Six-state clock model on the Shastry–Sutherland lattice, with J₁, J₂ and J₃

The infinite Shastry–Sutherland lattice has sites (1,−2), (−2,−1), (2,1), (−1,2), repeated with periods (6,0) and (0,6), with metric R² = x² + y². Each site has an angle φ that is a multiple of 60°, and H = Σ 2J cos(φᵢ − φⱼ), counting each pair once, with couplings labelled by symmetry class.

class | R² | example | pairs per site
1 | 8 | (4,−1) to (2,1) | 1/2
2 | 10 | (2,1) to (−1,2) | 2
3 | 20 | (−2,−1) to (2,1) | 1

Bound the ground-state energy per site, E₀, for (J₁, J₂, J₃) = (3, 2, 2), (−3, −1, 1) and (−4, 1, 1).

With spatial averages C = ⟨2cos(φᵢ − φⱼ)⟩, the energy per site is E = (1/2)J₁C₁ + 2J₂C₂ + J₃C₃. An inequality that holds in every state of a small cluster can be averaged over all the cluster's symmetry images. That makes it a linear constraint on these moments in any configuration, periodic or not. Below, a, b, c, … are the values on a cluster's sites, in order, and brackets give the classes of their pairs. Each step adds a constraint that the last optimum violates, and minimizes E again. The steps were picked from a wider search, with the final certificate known.

For (3, 2, 2), E = (3/2)C₁ + 4C₂ + 2C₃. Term by term, E ≥ −15 at the moments (C₁, C₂, C₃) = (−2, −2, −2).
On the right triangle a (1,−2), b (2,1), c (−1,2) [ab, bc in class 2; ac in 3], with [ab] for 2cos(a − b), [ab] + [ac] + 2[bc] ≥ −4 in all 6³ states, so L₁ = 4 + 3C₂ + C₃ ≥ 0. It was −4 at the last optimum; now linear programming gives E ≥ −29/3 at (−2, −2/3, −2).
On the triangle a (2,1), b (−1,2), c (1,4) [bc in 1; ab, ac in 2], [ab] + [ac] + 2[bc] ≥ −4 in all 6³ states, so L₂ = 2 + C₁ + C₂ ≥ 0. It was −2/3; now E ≥ −26/3 at (−4/3, −2/3, −2).
On the sites of L₁, [ab] + 2[ac] + [bc] ≥ −4 in all 6³ states, so L₃ = 2 + C₂ + C₃ ≥ 0. It was −2/3; now E ≥ −15/2 at (−1, −1, −1).
On the square a (1,−2), b (−2,−1), c (2,1), d (−1,2) [ab, ac, bd, cd in 2; ad, bc in 3], [ab] + [ac] + [ad] + [bc] + [bd] + [cd] ≥ −4 in all 6⁴ states, so L₄ = 2 + 2C₂ + C₃ ≥ 0. It was −1; now E ≥ −7 at (−2, 0, −2).
The certificate is E + 7 = 2L₄ + (3/2)(2 + C₁), in which no term is negative. From above, a search of periodic cells suggests φ = 300° where x ≡ 2 mod 6; φ = 240° for 1; φ = 120° for 4; otherwise φ = 60° (4-site cell). Per cell 2cos(φᵢ − φⱼ) sums to −4 over 2, 0 over 8 and −8 over 4 pairs, which matches the optimum, so E₀ = −7.
Relative to the ordering energy (a uniformly random configuration’s energy minus this one’s), 7, the gap went 114%, 38%, 24%, 7.1%, 0, and dropping one constraint reopens it to 7.1% (L₄). For general couplings the multipliers are 2J₂ − 2J₃ on L₂, J₃ on L₄ and (J₁ − 4J₂ + 4J₃)/2 on (2 + C₁). Varying J₂ alone, the proof holds for 2 ≤ J₂ ≤ 11/4.

For (−3, −1, 1), E = −(3/2)C₁ − 2C₂ + C₃. With L₁ to L₄, E ≥ −9 at (2, 2, −2).
On the sites of L₁, −[ab] + [ac] − 2[bc] ≥ −4 in all 6³ states, so L₅ = 4 − 3C₂ + C₃ ≥ 0. It was −4; now E ≥ −19/3 at (2, 2/3, −2).
On the sites of L₁, −[ab] + 2[ac] − [bc] ≥ −4 in all 6³ states, so L₆ = 2 − C₂ + C₃ ≥ 0. It was −2/3; now E ≥ −6 at (2, 1, −1).
On the sites of L₄, −[ab] − [ac] + [ad] + [bc] − [bd] − [cd] ≥ −4 in all 6⁴ states, so L₇ = 2 − 2C₂ + C₃ ≥ 0. It was −1; now E ≥ −5 at (2, 2, 2).
The certificate is E + 5 = L₇ + (3/2)(2 − C₁). Take φ = 0° everywhere. Per cell 2cos(φᵢ − φⱼ) sums to 4 over 2, 16 over 8 and 8 over 4 pairs, which matches the optimum, so E₀ = −5.
Relative to the ordering energy, 5, the gap went 80%, 27%, 20%, 0, and dropping one constraint reopens it to 20% (L₇). For general couplings the multipliers are J₃ on L₇, −J₁/2 on (2 − C₁) and −2J₂ − 2J₃ on (2 − C₂). Varying J₃ alone, the proof holds for 0 ≤ J₃ ≤ 1. Above 1 the structure is beaten by φ = 300° where x + y ≡ 3 mod 12; φ = 240° for 1, 5; φ = 120° for 9; otherwise φ = 60° (8-site cell), with moments (2, 0, −2).

For (−4, 1, 1), E = −2C₁ + 2C₂ + C₃. With L₁ to L₇, E ≥ −6 at (2, −2, 2).
The certificate is E + 6 = L₄ + 2(2 − C₁). Take φ = 180° where x ≡ 0 mod 2; otherwise φ = 0° (4-site cell). Per cell 2cos(φᵢ − φⱼ) sums to 4 over 2, −16 over 8 and 8 over 4 pairs, which matches the optimum, so E₀ = −6.
Relative to the ordering energy, 6, dropping one constraint reopens the gap to 17% (L₄). For general couplings the multipliers are J₃ on L₄, −J₁/2 on (2 − C₁) and 2J₂ − 2J₃ on (2 + C₂). Varying J₃ alone, the proof holds for 0 ≤ J₃ ≤ 1. Above 1 the structure is beaten by φ = 300° where x + y ≡ 3 mod 12; φ = 240° for 1, 5; φ = 120° for 9; otherwise φ = 60° (8-site cell), with moments (2, 0, −2).

The searches whose results were kept took 0.07 s.